Stability against breakup of charges (+6, −3, −1, −2) of masses (10, 10, 1, 1)

Four point charges move in continuous three-dimensional space, with H = Σ pᵢ²/2mᵢ + Σᵢ<ⱼ qᵢqⱼ/rᵢⱼ and ħ = 1. Particles 1 to 4 have charges +6, −3, −1, −2 and masses 10, 10, 1, 1. E is the bottom of the spectrum, at zero total momentum. Labels such as 12 name groups of particles. Is there a bound state, and by how much?

All bounds are rounded outwards (lower ones down, upper ones up). Percentages come from the printed numbers and, except the first trial function's, are rounded down.

By the HVZ theorem the continuum starts at the lowest breakup into two fragments. A trial energy proves binding only against lower bounds on those. A fragment with no attraction counts as 0, and a pair with attraction −g/r and ν = 1/mᵢ + 1/mⱼ has −g²/(2ν). Triples are bounded below by a verified local energy (Barta) or by their pairs. Upper bounds come from Gaussians or from their own breakups. Rounded outwards:
12: g = 18, ν = 0.2, energy −810
13: g = 6, ν = 1.1, energy [−16.37, −16.36]
14: g = 12, ν = 1.1, energy [−65.46, −65.45]
123: [−815.97, −814.28], at least 0.52% below its pair 12
124: [−829.04, −827.22], at least 2.1% below its pair 12
134: [−73.93, −73.77], at least 12% below its pair 14

The breakups are:
fragments | their charges | energy
124 + 3 | +1, −1 | [−829.04, −827.22]
123 + 4 | +2, −2 | [−815.97, −814.28]
12 + 34 | +3, −3 | −810
134 + 2 | +3, −3 | [−73.93, −73.77]
14 + 23 | +4, −4 | [−65.46, −65.45]
13 + 24 | +5, −5 | [−16.37, −16.36]
234 + 1 | −6, +6 | 0
The lowest is 124 + 3. If the lowest breakup has oppositely charged fragments, their 1/r tail binds them. Here every breakup is of that type. So the system is bound whatever a trial function gives.

A first trial function is exp(−Σ aᵢⱼrᵢⱼ²), with a₁₂ = 2300, a₁₃ = 0.28, a₁₄ = 8.5 and the rest zero. Its kinetic energy is (3/2)Σaν ≈ (3/2)(2300 × 0.2 + 0.28 × 1.1 + 8.5 × 1.1) ≈ 704. Each ⟨1/r⟩ is √(8/(πΩ)), where Ω is the pair's resistance in a network of conductances aᵢⱼ: Ω₁₂ = 4.348×10⁻⁴, Ω₁₃ = 3.571, Ω₁₄ = 0.1176, Ω₂₃ = 3.572, Ω₂₄ = 0.1181, Ω₃₄ = 3.689. The potential energy is −18 × 76.53 − 6 × 0.8445 − 12 × 4.653 + 3 × 0.8443 + 6 × 4.643 + 2 × 0.8308 ≈ −1406. The total, about −702, is 15% short of −829.04.

Sums of such Gaussians, with every aᵢⱼ locally optimized as a random search adds terms, under a growing cap on their widths, give in ball arithmetic the upper bounds U. Margins are relative, and rounded down.
Gaussians | U | margin below −829.04 | below −827.22 (no proof) | seconds
1 | −702 | −15.4% | −15.2% | 0.03
3 | −820 | −1.10% | −0.873% | 0.1
8 | −826 | −0.367% | −0.148% | 0.4
20 | −827.59 | −0.175% | 0.0447% | 1.1
60 | −827.82 | −0.148% | 0.0725% | 3.0
200 | −827.85 | −0.144% | 0.0761% | 13

The system is bound, as argued above. But U doesn't get below −829.04, so no least binding energy is proved. A separate splitting of H into triples gives E ≥ −829.8, so the binding energy is at most 2.58.

In the last trial state (⟨1/r⟩ is rounded so as to raise the energy, and ⟨r⟩ is uncertified):
pairs | qᵢqⱼ | ⟨1/r⟩ | ⟨r⟩ | ⟨r⟩ of the pair alone
12 | −18 | 89.985 | 0.0167 | 0.0167
13 | −6 | 1.3273 | 1.21 | 0.275
14 | −12 | 5.6928 | 0.265 | 0.138
23 | +3 | 1.3270 | 1.21 | –
24 | +6 | 5.6602 | 0.265 | –
34 | +2 | 1.1831 | 1.26 | –